Stark shift of 2,4-difluoroaniline at 15 kV/cm

Treat 2,4-difluoroaniline (SMILES Nc1ccc(F)cc1F) as a rigid rotor with principal axes a, b and c, ignoring nuclear spin and any torsion or inversion (whose tunnelling can average away a component of a real dipole). Its calculated dipole (B3LYP/def2-SVPD) is 1.87 D along the a axis, 1.72 D along the b axis and 0.89 D along the c axis. With no angular momentum about the field, a state is a function of the field's direction n = (x, y, z) in the frame (a, b, c). In GHz, with its rounded rotational constants, a coupling of 0.5034 per D·kV/cm and L = −i n×∇ on the unit sphere,

H = 3.1 L_x² + 1.28 L_y² + 0.905 L_z² − 14.1x − 13y − 6.7z.

Bound its lowest eigenvalue E, and how well 15 kV/cm orients the dipole. All claims are about this model, not about experiment.

Bounds, including derived ones and any figure marked "at least", are rounded outwards (lower ones down, upper ones up), and the field term's minimum is rounded down. Gaps and percentages come from the printed bounds.

The field term alone gives E ≥ −20.3151. To use the kinetic energy, take Barta's bound E ≥ min Hψ/ψ with ψ = exp(k·n). The linear part of this local energy is (2.185k_x − 14.1)x + (4.005k_y − 13)y + (4.38k_z − 6.7)z, and the rest is −3.1(n×k)_x² − 1.28(n×k)_y² − 0.905(n×k)_z². Cancelling the linear part, with k ≈ (6.45, 3.25, 1.53), proves E ≥ −91.7, worse than before. The better choice k = (1.6, 1.17, 0.59) has

Hψ/ψ ≈ −10.604x − 8.314y − 4.116z − 1.684x² + 3.388xy + 2.417xz − 3.396y² + 4.28yz − 7.52z².

Add 8.48(x² + y² + z² − 1), which is zero, and complete the squares:

6.796(x + 0.2493y + 0.1778z − 0.7802)² + 4.662(y + 0.3944z − 0.6082)² + 0.01954(z + 0.1608)² − 14.342.

Done in exact fractions, this gives E ≥ −14.35.

From above, k = (2, 1.5, 0.73) has |⟨n⟩| = coth 2|k| − 1/(2|k|) = 0.8080770, with |k| = 2.604400, and energy (0.8080770/2.604400)(1.0925·2² + 2.0025·1.5² + 2.19·0.73² − 14.1·2 − 13·1.5 − 6.7·0.73). Hence E ≤ −13.201.

For a convergent ladder, keep the spherical harmonics up to J, and within the rest replace the field term by its minimum, about −20.3151. That lowers H and leaves only shell J + 1 coupled; higher shells lie above 0.905(J + 2)(J + 3) − 20.3151. At J = 0 the coupled levels solve E = −14.1²/[3(−18.13 − E)] − 13²/[3(−16.31 − E)] − 6.7²/[3(−15.94 − E)], and the bound is the least of all these.

J | lower | Ritz (upper) | gap/|E| | time
0 | −24 | 0 | 181% | 5 ms
1 | −19.2 | −10.2 | 68% | 5 ms
2 | −14.7 | −12.7 | 15% | 5 ms
3 | −13.34 | −13.21 | 0.98% | 6 ms
4 | −13.2700 | −13.2644 | 0.042% | 7 ms
5 | −13.26767 | −13.26749 | 0.0014% | 8 ms
6 | −13.267612 | −13.267607 | 3.8×10⁻⁵% | 20 ms
7 | −13.267611 | −13.267610 | 7.5×10⁻⁶% | 20 ms

So the exponentials miss E by 8.2% from below and 0.50% from above, and the ladder passes them at J = 3 and J = 3. Second-order perturbation theory, −(14.1²/2.185 + 13²/4.005 + 6.7²/4.38)/3 = −47.8, is too low by at least 34. Harmonic libration about the field, with quanta 6.292 and 9.443, gives half their sum less 20.3151, or −12.45, too high by at least 0.81. Taken alone, the dipole along a gives [−9.1169, −9.1168], the dipole along b gives [−6.9218, −6.9217] and the dipole along c gives [−2.4858, −2.4857]; their sum is too low by at least 5.2.

E is concave in the field, and its slope against the relative field is −√(14.1² + 13² + 6.7²)⟨cos⟩, for the angle between dipole and field. At 14.85 and 15.15 kV/cm it is at least −13.1041 and −13.43133, against at most −13.26761 midway. So (−13.1041 + 13.26761)/0.01 ≤ √(14.1² + 13² + 6.7²)⟨cos⟩ ≤ (−13.26761 + 13.43133)/0.01, and for 2,4-difluoroaniline ⟨cos⟩ lies in [0.8048, 0.8060]. The last Ritz state has ⟨n⟩ = (0.623, 0.465, 0.227), uncertified, for a dipole along (0.694, 0.64, 0.33). The next eigenvalue of this H, 2.185 above E without a field, lies in [−6.490242, −6.490239] by the last row's matrices, which is 6.77736 to 6.77738 above it.

Gaps and ratios use the printed bounds unless stated. Intermediate decimals and uncertified values are each rounded from full precision. The comparisons with E use the table's best bounds, which are tighter than the worked exponentials'.